Casimir inequalities for a spin-(1, ½, ½, ½) Heisenberg strip with four sites, one triangle and one pentagon per cell

Each cell n ∈ ℤ has spins aₙ, bₙ, cₙ and dₙ of lengths 1, ½, ½ and ½ (ħ = 1), and

H = Σₙ [aₙ·bₙ + bₙ·cₙ + aₙ·cₙ + bₙ·dₙ + dₙ·bₙ₊₁ + cₙ·aₙ₊₁].

Bound the ground-state energy per cell, e, in exact rationals by adding angular momenta.

Bounds and percentage ranges are rounded outwards (lower ends down, upper ends up), but a fraction's decimal after ≈ is rounded to the nearest. The gap and percentages come from the printed bounds.

Averaged over n, let x = ⟨aₙ·bₙ⟩, y = ⟨bₙ·cₙ⟩, z = ⟨aₙ·cₙ⟩, u = ⟨bₙ·dₙ⟩, v = ⟨dₙ·bₙ₊₁⟩ and w = ⟨cₙ·aₙ₊₁⟩, so that e = x + y + z + u + v + w. A block here is two groups of spins, with one coupling inside each and one between them. The pairs in a group of total length A add up to [A(A + 1) − Σs(s + 1)]/2, and groups of lengths A ≥ B have a scalar product in [−B(A + 1), AB]. A block's lowest level is a linear inequality on the means, and a linear program combines these.

Single bonds give x ≥ −1, y ≥ −3/4, z ≥ −1, u ≥ −3/4, v ≥ −3/4 and w ≥ −1, so e ≥ −1 − 3/4 − 1 − 3/4 − 3/4 − 1 = −21/4 = −5.25.

Blocks of three spins:
- With b₁ + c₁ of length 0 or 1, a₁·(b₁ + c₁) + 2 b₁·c₁ is at least 0 − 3/2 = −3/2 or −2 + 1/2 = −3/2, so x + 2y + z ≥ −3/2 (the last optimum had −7/2).
- b₁·(a₁ + d₁) ≥ −½×(3/2 + 1), so x + u ≥ −5/4 (was −7/4).
- b₂·(d₁ + a₂) ≥ −½×(3/2 + 1), so x + v ≥ −5/4 (was −7/4).
- c₁·(a₁ + a₂) ≥ −½×(2 + 1), so z + w ≥ −3/2 (was −2).
- d₁·(b₁ + b₂) ≥ −½×(1 + 1), so u + v ≥ −1 (was −3/2).
Then e = (1/2)(x + 2y + z) + (1/4)(x + u) + (1/4)(x + v) + (1/2)(z + w) + (3/4)(u + v) + (1/2)w ≥ −3/4 − 5/16 − 5/16 − 3/4 − 3/4 − 1/2 = −27/8 = −3.375. An optimal point is x = −3/4, y = −1/8, z = −1/2, u = −1/2, v = −1/2, w = −1.

Blocks of four spins:
- b₂·(d₁ + a₂ + d₂) ≥ −½×(2 + 1), so x + u + v ≥ −3/2 (was −7/4).
Then e = (1/2)(x + 2y + z) + (1/2)(x + u + v) + (1/2)(z + w) + (1/2)(u + v) + (1/2)w ≥ −3/4 − 3/4 − 3/4 − 1/2 − 1/2 = −13/4 = −3.25. An optimal point is x = −1/2, y = −1/4, z = −1/2, u = −1/4, v = −3/4, w = −1. Such blocks of five or six gain nothing in x, y, z, u, v and w alone.

Bring in the uncoupled p = ⟨cₙ·bₙ₊₁⟩ and q = ⟨cₙ·cₙ₊₁⟩, which must cancel in the end:
- (c₁ + a₂ + b₂ + c₂)² ≥ 3/4 (spin ½ or more) puts its six pairs' sum at or above (3/4 − 3×3/4 − 2)/2, so x + y + z + w + p + q ≥ −7/4.
- With b₂ + c₂ of length 0 or 1, −2 c₁·(b₂ + c₂) + b₂·c₂ is at least 0 − 3/4 = −3/4 or −1 + 1/4 = −3/4, so y − 2p − 2q ≥ −3/4.
Then e = (2/3)(x + y + z + w + p + q) + (1/3)(x + u + v) + (1/3)(y − 2p − 2q) + (1/3)(z + w) + (2/3)(u + v) ≥ −7/6 − 1/2 − 1/4 − 1/2 − 2/3 = −37/12 ≈ −3.0833. An optimal point is x = −1/2, y = −1/12, z = −5/6, u = −1/4, v = −3/4, w = −2/3, p = 1/12, q = 1/4.

All two-group blocks of up to six among seven consecutive spins (ordered a₁, b₁, c₁, d₁, a₂, …), with 24 unknowns, give e ≥ −2.8576 from 15 inequalities, a separate certificate that is not printed. The uncoupled p and q were picked with hindsight, by trying subsets of the means in this program's certificate.

From above, take products of blocks in which two groups at full length are coupled to their least total spin. The projection theorem gives the moments, and a bond between blocks has their product. Periods of 1 and 2 cells were searched.
- Single spins, repeated every cell: point a₁, d₁ up and b₁, c₁ down. Then x = −1/2, y = 1/4, z = −1/2, u = −1/4, v = −1/4 and w = −1/2, so e ≤ −7/4 = −1.75.
- Pairs, repeated every cell: couple a₁ with c₁ to total spin ½, pointing up, so that ⟨a₁·c₁⟩ = −1, ⟨aᶻ₁⟩ = 2/3 and ⟨cᶻ₁⟩ = −1/6; point d₁ up and b₁ down. Then x = −1/3, y = 1/12, z = −1, u = −1/4, v = −1/4 and w = −1/9, so e ≤ −67/36 ≈ −1.8611.
- Up to five spins, repeated every two cells: couple d₁ + a₂ + d₂ (spin 2) with b₂ to total spin 3/2, pointing down, so that, for example, ⟨a₂·b₂⟩ = −3/4, ⟨d₁·b₂⟩ = −3/8, ⟨aᶻ₂⟩ = −9/10, ⟨dᶻ₁⟩ = −9/20 and ⟨bᶻ₂⟩ = 3/10; couple c₂ + b₃ + c₃ (spin 3/2) with a₃ to total spin ½, pointing up, so that, for example, ⟨c₂·a₃⟩ = −5/6, ⟨cᶻ₂⟩ = 5/18 and ⟨aᶻ₃⟩ = −1/3. Then x = (−5/6 − 3/4)/2 = −19/24, y = (1/4 + 1/12)/2 = 1/6, z = (−5/6 − 1/4)/2 = −13/24, u = (−1/8 − 3/8)/2 = −1/4, v = (−3/8 − 1/8)/2 = −1/4 and w = (−1/4 − 5/6)/2 = −13/24, so e ≤ −53/24 ≈ −2.2083.

Numerically, locally translation-invariant density matrices on 10 spins certify e ≥ −2.689 (1 s for the best cluster tried), and a matrix-product state of bond dimension 32 certifies e ≤ −2.652 (0.6 s). The gap between the rational bounds −2.8576 (from all two-group blocks) and −53/24 is 0.649, about 24% of |e| ≈ 2.652. By the numerical bounds, the rational lower bound's own error is 25 to 32% of that gap.

The matrix-product state has x = −0.6377, y = 0.1417, z = −0.6379, u = −0.3772, v = −0.3768, w = −0.7649, p = 0.1842 and q = 0.1777 (uncertified). Its excess over −37/12 is the sum of each inequality's slack times its multiplier:

inequality | slack | multiplier | product
x + y + z + w + p + q ≥ −7/4 | 0.2131 | 2/3 | 0.1421
x + u + v ≥ −3/2 | 0.1083 | 1/3 | 0.0361
y − 2p − 2q ≥ −3/4 | 0.1679 | 1/3 | 0.0560
z + w ≥ −3/2 | 0.0972 | 1/3 | 0.0324
u + v ≥ −1 | 0.2460 | 2/3 | 0.1640

These products, from the rounded means, add up to 0.4306.

With coupling J on the w bonds, e = x + y + z + u + v + Jw. Keep to coupled pairs. Other blocks then matter too:
- With a₁ + b₁ of length ½ or 3/2, 3 c₁·(a₁ + b₁) + a₁·b₁ is at least −9/4 − 1 = −13/4 or −15/4 + 1/2 = −13/4, so x + 3y + 3z ≥ −13/4.

J | optimal x, y, z, u, v, w | e ≥
0 to 1/2 | −1/2, −1/12, −5/6, −1/4, −3/4, −2/3 | −29/12 − (2/3)J
1/2 to 4 | −1/2, −1/4, −1/2, −1/4, −3/4, −1 | −9/4 − J